A gap from dropping squares of the density: two C–H σ bonds of methylgermane with its C–H5 bond stretched to 1.40 Å

Methylgermane (CH₆Ge, SMILES C[GeH3]), with its C–H5 bond stretched from 1.09 to 1.40 Å. Bond lengths in Å: C–H4 1.09. We keep 4 electrons in 4 localized RHF/def2-SVP orbitals, and freeze the other 40. Filled in the mean field: 1 = σ(C–H4), 2 = σ(C–H5). Empty: 3 = σ*(C–H5), 4 = σ*(C–H4).
H = Σ h_pq E_pq + ½ Σ (pq|rs) (E_pq E_rs − δ_qr E_ps), where E_pq = a†_p↑ a_q↑ + a†_p↓ a_q↓. It is defined by these rounded integrals, in millihartree, with h_pq = h_qp and (pq|rs) = (qp|rs) = (rs|pq). Any others are small, and are set to zero.
h11 = −2097, h22 = −1837, h33 = −1365, h44 = −1225, h12 = −110, h13 = −50, h14 = −138, h23 = −183, h24 = −47, h34 = −35
(11|11) = 692, (11|22) = 372, (11|33) = 399, (11|44) = 632, (22|22) = 576, (22|33) = 556, (22|44) = 376, (33|33) = 582, (33|44) = 406, (44|44) = 631
(12|12) = 16, (13|13) = 20, (14|14) = 151, (23|23) = 155, (24|24) = 16, (34|34) = 20
(11|12) = 10, (11|13) = 5, (11|14) = −2, (11|23) = 104, (11|24) = 24, (11|34) = 9, (22|12) = 23, (22|13) = 26, (22|14) = 76, (22|23) = −9, (22|24) = 8, (22|34) = 8, (33|12) = 17, (33|13) = 20, (33|14) = 92, (33|23) = −1, (33|24) = 5, (33|34) = 3, (44|12) = 6, (44|13) = 2, (44|14) = −8, (44|23) = 109, (44|24) = 18, (44|34) = 3
(12|13) = 17, (12|14) = 9, (12|23) = 6, (12|24) = 12, (12|34) = 14, (13|14) = 6, (13|23) = −1, (13|24) = 13, (13|34) = 17, (14|23) = 41, (14|24) = −6, (14|34) = −5, (23|24) = 4, (23|34) = −3, (24|34) = 16

The aim is a proved window on the lowest singlet level, with a gap that comes from an operator below H whose levels can be written down. The exact low levels and their states were computed first, by diagonalization. No proof relies on them, but they were used to pose the problem, and help to choose where to start, which bounds to try or keep and when to stop. A ket such as |2ud0⟩ is the normalized, spin-adapted configuration with those occupations n1, n2, …, where u and d are single electrons that raise and lower the running spin by ½ (Condon–Shortley phases, creators in orbital order). Numbers are shown rounded, so 0.00 need not be exactly zero, and bounds are rounded outwards. Any number whose inputs aren't all shown comes from unrounded values, and a list of the lowest or largest may stop within a tie.

Setting up
E₁ ≤ E₂ ≤ … are the levels of H on the 20 singlet configurations of 4 electrons.
Measure energies from ⟨2200|H|2200⟩ = 2h11 + 2h22 + (11|11) + (22|22) + 4(11|22) − 2(12|12) = −2·2097 − 2·1837 + 692 + 576 + 4·372 − 2·16 = −5144. The mean field of |2200⟩, F_pq = h_pq + Σ_r n_r [(pq|rr) − ½(pr|rq)], has F11 = −677, F22 = −533, F33 = 370, F44 = 624, F12 = −77 and F34 = −11, with the rest at most 1 in size.
The lowest diagonal energies:
  |2200⟩ at 0
  ⟨2ud0|H|2ud0⟩ = F33 − F22 − (22|33) + 2(23|23) = 370 + 533 − 556 + 2·155 = 657 (σ(C–H5) → σ*(C–H5))
  ⟨u2d0|H|u2d0⟩ = F33 − F11 − (11|33) + 2(13|13) = 370 + 677 − 399 + 2·20 = 688 (σ(C–H4) → σ*(C–H5))
  ⟨2u0d|H|2u0d⟩ = F44 − F22 − (22|44) + 2(24|24) = 624 + 533 − 376 + 2·16 = 813 (σ(C–H5) → σ*(C–H4))
  |u20d⟩ at 971, |2020⟩ at 1050

A trial state for E₁
Let ψ be the normalized lowest state in a trial space of selected configurations, with the mean μ (an upper bound), the residual r = (H − μ)ψ and the variance σ² = |r|². Select |2200⟩. Then μ = 0.0 and σ² = 52900. Adding a configuration f, with residual r and Δ = H_ff − μ, should lower μ by the second-order gain √(Δ²/4 + r²) − Δ/2 ≈ r²/Δ. Each addition cancels its share of σ², but brings new residuals.
Candidates to add:
  |2020⟩ (σ(C–H5)² → σ*(C–H5)²): r = 155, Δ = 1050, gain 22, share 45%
  |uudd⟩: r = 48.5, Δ = 1496, gain 1.6, share 4%
  |udud⟩: r = −54, Δ = 1226, gain 2.4, share 6%
  |0202⟩ (σ(C–H4)² → σ*(C–H4)²): r = 151, Δ = 1699, gain 13, share 43%
Add |2020⟩ and |0202⟩, the best two of these for μ. Then μ = −35.28 and σ² = 5870. If the first level is E and the second is at least β > μ, then ⟨(H − E)(H − β)⟩ ≥ 0 gives Temple's bound E ≥ μ − σ²/(β − μ), whose last term is the loss.

Dropping every square
For any occupations ν, put ρ_pp = n_p − ν_p and, for p < q, ρ_pq = E_pq + E_qp. With a and b running over these pairs, H = c + Σ u_a ρ_a + W, where W = ½ Σ (a|b) ρ_a ρ_b and u_pq = h_pq + Σ_r [ν_r (pq|rr) − ½(pr|rq)]. Any part of W with a positive definite matrix is a sum of squares and can be dropped, as in Onsager's argument.
Take ν from |2200⟩, so that u_pq = F_pq + ½ Σ_r (ν_r − 1)(pr|rq):
  u11 = −677 + ½(692 + 16 − 20 − 151) = −408.5
  u22 = −533 + ½(16 + 576 − 155 − 16) = −322.5
  u33 = 370 + ½(20 + 155 − 582 − 20) = 156.5
  u44 = 624 + ½(151 + 16 − 20 − 631) = 382
  u12 = −57, u13 = −1, u14 = 0.5, u23 = −4.5, u24 = 1, u34 = −9
There W has the mean ½ Σ (pq|pq)⟨ρ_pq²⟩ = 20 + 151 + 155 + 16 = 342, so c = −342. The matrix (a|b) is positive definite, by an exact check, so W ≥ 0. That leaves the one-electron operator 1120 + Σ u_pq E_pq. Rotating the orbitals to diagonalize u turns its diagonal into −436.9, −294.1, 156.2 and 382.4. The lowest fillings in this sector:
  2200, one singlet: 1120 − 2·436.9 − 2·294.13 = −342.1
  2110, one singlet: −342.1 + 294.1 + 156.2 = 108.2
  1210, one singlet: −342.1 + 436.9 + 156.2 = 251.0
So E₁ ≥ −343 and E₂ ≥ 108. With β = 108, E₁ ≥ −35.28 − 5870/143 = −77.

Keeping squares within bonds
To keep more, split the orbitals into pieces, and keep back from W some squares within single pieces. Borrow ½ε ρ_pq² for each pair across pieces, with ε the least whole number that makes the rest positive definite given Σ ρ_pp = 0. For such a pair u ρ_pq − ½ε ρ_pq² ≥ −(|u| + ε) m, where m can be n_p + n_q, 2 or 4 − n_p − n_q, and we take these for ν_p + ν_q below, at and above 2. What remains is a sum of independent pieces, whose levels add.
The pieces are (1,4) and (2,3). With nothing kept, ε = 0 and level 2 is β = 67, with the second singlet of (2,3). Each round scans a grid of multiples for each square, and a grid of changes to all of them at once. Each row is the best of one scan.
Changing these multiples of squares, with any others as they were (a negative one is borrowed):
  35ρ14²: ε = 0, β = 134
  35ρ23²: ε = 0, β = 188
  −75(ρ11 + ρ44)²: ε = 0, β = 67
  25ρ14², 25ρ23² and 10(ρ11 + ρ44)²: ε = 0, β = 213
Keep 25ρ14², 25ρ23² and 10(ρ11 + ρ44)². Level 2 then has one electron in (1,4) and three electrons in (2,3). Another round finds nothing worth keeping.
Keeping 25ρ14² + 25ρ23² + 10(ρ11 + ρ44)², an exact check allows ε = 0. The pairs across pieces take c to −346 and the u_pp to −351.5, −265.5, 147.5 and 373. Each piece's levels, for 0, 1, 2, … electrons:
  (1,4): 743; 386, 1111; singlets 48, 824, 1501 and triplet 724.5; 408, 1133; 786
  (2,3): 531; 290, 704; singlets 47, 513, 879 and triplet 413; 172, 586; 295
The lowest sums that can be a singlet:
  nothing excited: −346 + 48.3 + 46.9 = −250.8
  one electron in (1,4) and three electrons in (2,3): −346 + 386.5 + 172.45 = 212.95
  the second singlet of (2,3): −346 + 48.28 + 512.95 = 215.2
So E₁ ≥ −251 and E₂ ≥ 212. With β = 212, E₁ ≥ −35.28 − 5870/247 = −59.1.

Keeping the Coulomb terms
For a diagonal bound, keep back C = ½κ Σ (pp|qq) ρ_pp ρ_qq − ½η Σ ρ_pp² from W, and borrow ½ε ρ_pq² for each p < q, with ε large enough that the rest is positive definite given Σ ρ_pp = 0. Since ρ_pq is at most m = 2 − |n_p + n_q − 2| in size, H is at least the diagonal B = c + Σ u_pp ρ_pp + C − Σ |u_pq| m − ½ε Σ m². Scan 21 pairs of κ and η. With β for level 2 of B, these rows have the best pair and some others:
  κ = 0 and η = 0: ε = 0, β = 59
  κ = 0.5 and η = 0: ε = 9.5, β = 13.5
  κ = 0.8 and η = 0: ε = 186, β = −1406
  κ = 1 and η = 5: ε = 4112, β = −48517
  κ = 1 and η = 10: ε = 2000, β = −23183
  κ = 1 and η = 20: ε = 944, β = −10531
  κ = 1 and η = 40: ε = 416, β = −4235
With κ = 0 and η = 0, an exact check allows ε = 0, and B is lowest in this sector for these occupations:
  2200, one singlet: −342 + 0 + 0 − 14 + 0 = −356
  2110, one singlet: −342 + 479 + 0 − 78 + 0 = 59
  1210, one singlet: −342 + 565 + 0 − 75 + 0 = 148
So E₁ ≥ −356 and E₂ ≥ 59. With β = 59, E₁ ≥ −35.28 − 5870/94.3 = −98.

Giving the squares back to the lowest configurations
On |2200⟩, |2ud0⟩, |u2d0⟩, |2u0d⟩ and |u20d⟩, B is −356, 59, 148, 287.5 and 370.5, whereas H_ff is 0, 657, 688, 813 and 971. On the rest, B ≥ 473. Of six such sets of lowest configurations that were tried, this one best combines a wide gap with a small matrix.
Let i and j run over a model space, and on the span of the other configurations let H be at least a diagonal matrix with entries b_f > e. Completing the square in their amplitudes folds them into the effective Hamiltonian M_ij = H_ij − Σ_f H_if H_fj/(b_f − e) (Löwdin's partitioning). As H − e has no more negative eigenvalues than M − e, and M falls as e rises, level k is at least the lesser of e and M's k-th eigenvalue.
Fold into |2200⟩, |2ud0⟩, |u2d0⟩, |2u0d⟩ and |u20d⟩, with b_f = B_f and e = 465. This e is a round value near the best one, which was found numerically. The largest terms:
  |2020⟩: couplings 155, 9.9, −8.5, −4.2, 0; H_ff = 1050, b_f − e = 9
  |20ud⟩: couplings 5.7, −6, −12, 133, −6; H_ff = 1369, b_f − e = 237.5
  |ud20⟩: couplings 1.4, 11, 123, −17, 3; H_ff = 1185, b_f − e = 98
  |u02d⟩: couplings 0, 69, −4, 1, 155; H_ff = 2027, b_f − e = 863.5
  |02ud⟩: couplings 8.5, −9, 111, −17, −7; H_ff = 1575, b_f − e = 409.5
  |0202⟩: couplings 151, 0, −7.1, −13, −8.5; H_ff = 1699, b_f − e = 632
Then:
  M11 = 0 − 155²/9 − 151²/632 − 54²/316.5 − … = −2725
  M22 = 657 − 151²/1175 − 9.9²/9 − 69²/863.5 − … = 614
  M33 = 688 − 123²/98 − 111²/409.5 − 8.5²/9 − … = 489
  M44 = 813 − 133²/237.5 − 96²/549 − 17²/98 − … = 712
  M12 = −1 − 155·9.9/9 + 20·24/187 − 54·15/316.5 + … = −175
M's lower triangle:
  |2200⟩: −2725.3
  |2ud0⟩: −175, 614
  |u2d0⟩: 146, 59, 489.4
  |2u0d⟩: 73, −2, 42, 712
  |u20d⟩: −1, 50, −12, 60, 934
Its eigenvalues are −2743, 467, 635, 709 and 956. So E₂ ≥ 465. With β = 465, E₁ ≥ −35.28 − 5870/500 = −47.1.

Improving the trial state for E₁
Candidates to add:
  |uudd⟩ (σ(C–H4) σ(C–H5) → σ*(C–H5) σ*(C–H4)): r = 0.986·48.5 − 0.141·71 − 0.086·71 = 31.7, Δ = 1531, gain 0.66, share 17%
  |udud⟩: r = −0.986·54 + 0.14·13 + 0.086·13 = −50, Δ = 1261, gain 2.0, share 43%
  |ud02⟩: r = 0.086·98 + 0.986·8.5 = 17, Δ = 1663, gain 0.17, share 5%
  |0022⟩ (σ(C–H4)² σ(C–H5)² → σ*(C–H5)² σ*(C–H4)²): r = −0.141·151 − 0.086·155 = −34.6, Δ = 2796, gain 0.43, share 20%
Add |uudd⟩, |udud⟩ and |0022⟩, the best three of these for the window. Then μ = −38.12 and σ² = 1030. So E₁ ≥ −38.12 − 1034/503 = −40.18.

Result
So E₁ lies in [−40.18, −38.12], a window of 2.06. Diagonalization gives E₁ = −38.786 and E₂ = 574 (computed).
Temple's loss with each β, for the states with σ² = 5870 and 1034:
  no squares kept, β = 108: 41 and 7.1
  squares within bonds, β = 212: 24 and 4.1
  Coulomb terms, β = 59: 62 and 11
  folding, β = 465: 12 and 2.1
  the exact E₂, β = 574: 9.6 and 1.7

A second case: two C–H σ bonds of methylgermane with its C–H5 bond stretched to 1.25 Å

Methylgermane (CH₆Ge, SMILES C[GeH3]), with its C–H5 bond stretched from 1.09 to 1.25 Å. Bond lengths in Å: C–H4 1.09. We keep 4 electrons in 4 localized RHF/def2-SVP orbitals, and freeze the other 40. Filled in the mean field: 1 = σ(C–H4), 2 = σ(C–H5). Empty: 3 = σ*(C–H5), 4 = σ*(C–H4).
Now H has these integrals:
h11 = −2115, h22 = −1971, h33 = −1341, h44 = −1253, h12 = −127, h13 = −54, h14 = −149, h23 = −175, h24 = −52, h34 = −31
(11|11) = 689, (11|22) = 387, (11|33) = 406, (11|44) = 630, (22|22) = 625, (22|33) = 590, (22|44) = 394, (33|33) = 605, (33|44) = 415, (44|44) = 630
(12|12) = 16, (13|13) = 20, (14|14) = 151, (23|23) = 153, (24|24) = 17, (34|34) = 21
(11|12) = 15, (11|13) = 7, (11|14) = −3, (11|23) = 99, (11|24) = 25, (11|34) = 9, (22|12) = 22, (22|13) = 26, (22|14) = 83, (22|23) = −6, (22|24) = 9, (22|34) = 8, (33|12) = 16, (33|13) = 20, (33|14) = 95, (33|23) = −4, (33|24) = 6, (33|34) = 3, (44|12) = 10, (44|13) = 4, (44|14) = −8, (44|23) = 105, (44|24) = 19, (44|34) = 3
(12|13) = 16, (12|14) = 8, (12|23) = 6, (12|24) = 14, (12|34) = 14, (13|14) = 5, (13|23) = −2, (13|24) = 14, (13|34) = 17, (14|23) = 40, (14|24) = −5, (14|34) = −4, (23|24) = 3, (23|34) = −3, (24|34) = 17

The aim is a proved window on the lowest singlet level, with a gap that comes from an operator below H whose levels can be written down. Again the exact levels and states were used to pose the problem, and help to choose where to start, which bounds to try or keep and when to stop.

Setting up
E₁ ≤ E₂ ≤ … are the levels of H on the 20 singlet configurations of 4 electrons.
Measure energies from ⟨2200|H|2200⟩ = 2h11 + 2h22 + (11|11) + (22|22) + 4(11|22) − 2(12|12) = −2·2115 − 2·1971 + 689 + 625 + 4·387 − 2·16 = −5342. The mean field of |2200⟩ has F11 = −668, F22 = −588, F33 = 478, F44 = 627 and F12 = −90, with the rest at most 5 in size.
The lowest diagonal energies:
  |2200⟩ at 0
  ⟨u2d0|H|u2d0⟩ = F33 − F11 − (11|33) + 2(13|13) = 478 + 668 − 406 + 2·20 = 780 (σ(C–H4) → σ*(C–H5))
  ⟨2ud0|H|2ud0⟩ = F33 − F22 − (22|33) + 2(23|23) = 478 + 588 − 590 + 2·153 = 782 (σ(C–H5) → σ*(C–H5))
  ⟨2u0d|H|2u0d⟩ = F44 − F22 − (22|44) + 2(24|24) = 627 + 588 − 394 + 2·17 = 855 (σ(C–H5) → σ*(C–H4))
  |u20d⟩ at 967

A trial state for E₁
Select |2200⟩. Then μ = 0.0 and σ² = 52000.
Candidates to add:
  |2020⟩ (σ(C–H5)² → σ*(C–H5)²): r = 153, Δ = 1308, gain 18, share 45%
  |uudd⟩: r = 45, Δ = 1617.5, gain 1.3, share 4%
  |udud⟩: r = −54, Δ = 1350.5, gain 2.2, share 6%
  |0202⟩ (σ(C–H4)² → σ*(C–H4)²): r = 151, Δ = 1691, gain 13, share 44%
Add |2020⟩ and |0202⟩, the best two of these for μ. Then μ = −30.7 and σ² = 5560.

Dropping every square
Take ν from |2200⟩, so that u_pq = F_pq + ½ Σ_r (ν_r − 1)(pr|rq):
  u11 = −668 + ½(689 + 16 − 20 − 151) = −401
  u22 = −588 + ½(16 + 625 − 153 − 17) = −352.5
  u33 = 478 + ½(20 + 153 − 605 − 21) = 251.5
  u44 = 627 + ½(151 + 17 − 21 − 630) = 385.5
  u12 = −90 + ½(15 + 22 + 2 + 5) = −68
  u13 = −2.5, u14 = 1, u23 = −0.5, u24 = −0.5, u34 = −4
There W has the mean ½ Σ (pq|pq)⟨ρ_pq²⟩ = 20 + 151 + 153 + 17 = 341, so c = −341. The matrix (a|b) is positive definite, by an exact check, so W ≥ 0. That leaves the one-electron operator 1166 + Σ u_pq E_pq. Rotating the orbitals to diagonalize u turns its diagonal into −449.0, −304.6, 251.4 and 385.6. The lowest fillings in this sector:
  2200, one singlet: 1166 − 2·448.95 − 2·304.56 = −341.0
  2110, one singlet: −341.02 + 304.56 + 251.4 = 214.9
  2101, one singlet: −341.02 + 304.6 + 385.6 = 349.2
So E₁ ≥ −342 and E₂ ≥ 214. With β = 214, E₁ ≥ −30.73 − 5560/245 = −53.5.

Keeping squares within bonds
The pieces are (1,4) and (2,3). With nothing kept, ε = 0 and level 2 is β = 185, with the second singlet of (2,3).
Changing these multiples of squares:
  35ρ14²: ε = 0, β = 252
  35ρ23²: ε = 0, β = 268
  −25(ρ11 + ρ44)²: ε = 0, β = 185
  25ρ14² and 25ρ23²: ε = 0, β = 283
Keep 25ρ14² and 25ρ23². Level 2 then has one electron in (1,4) and three electrons in (2,3). Another round finds nothing worth keeping.
Keeping 25ρ14² + 25ρ23², an exact check allows ε = 0. The pairs across pieces take c to −347 and the u_pp to −333, −284.5, 247.5 and 381.5. Each piece's levels, for 0, 1, 2, … electrons:
  (1,4): 666; 358, 1073; singlets 48, 814, 1481 and triplet 714.5; 406, 1121; 763
  (2,3): 569; 309, 842; singlets 48, 632, 1116 and triplet 532; 272, 805; 495
The lowest sums that can be a singlet:
  nothing excited: −347 + 48.25 + 47.65 = −251.1
  one electron in (1,4) and three electrons in (2,3): −347 + 358 + 272.5 = 283.5
  the second singlet of (2,3): −347 + 48.25 + 632 = 333.25
So E₁ ≥ −252 and E₂ ≥ 283. With β = 283, E₁ ≥ −30.7 − 5560/314 = −48.5.
Keeping the Coulomb terms was also tried, but no try beats the β = 185 of a diagonal bound without them (computed), so it isn't used. Treating the lowest few configurations exactly was also tried, and gives β = 631 in the best try (computed), but the simpler bounds above are kept.

Improving the trial state for E₁
Candidates to add:
  |uudd⟩ (σ(C–H4) σ(C–H5) → σ*(C–H5) σ*(C–H4)): r = 0.990·45.03 − 0.113·69.3 − 0.087·69 = 30.7, Δ = 1648, gain 0.57, share 17%
  |udud⟩: r = −0.990·54 + 0.11·12 + 0.087·12 = −51, Δ = 1381, gain 1.9, share 47%
  |ud02⟩: r = 0.087·113 + 0.990·7.1 = 17, Δ = 1694, gain 0.17, share 5%
  |0022⟩ (σ(C–H4)² σ(C–H5)² → σ*(C–H5)² σ*(C–H4)²): r = −0.113·151 − 0.087·153 = −30.4, Δ = 3038, gain 0.30, share 17%
Add |uudd⟩, |udud⟩ and |0022⟩, the best three of these for the window. Then μ = −33.27 and σ² = 1020. So E₁ ≥ −33.27 − 1015/316 = −36.49. From here, aim for a window of at most 0.5 on E₁.
The largest |r| are 17 on |0220⟩, 16 on |ud02⟩ and 14 on |ud20⟩. Add all above 10, which takes the trial space from six to 10 configurations. Then μ = −33.837 and σ² = 66.8. So E₁ ≥ −33.8369 − 66.8/317 = −34.048.

Result
So E₁ lies in [−34.048, −33.836], a window of 0.212. Diagonalization gives E₁ = −33.8745 and E₂ = 670 (computed).
Temple's loss with each β, for the states with σ² = 5560 and 66.8:
  no squares kept, β = 214: 23 and 0.27
  squares within bonds, β = 283: 18 and 0.21
  the exact E₂, β = 670: 7.9 and 0.095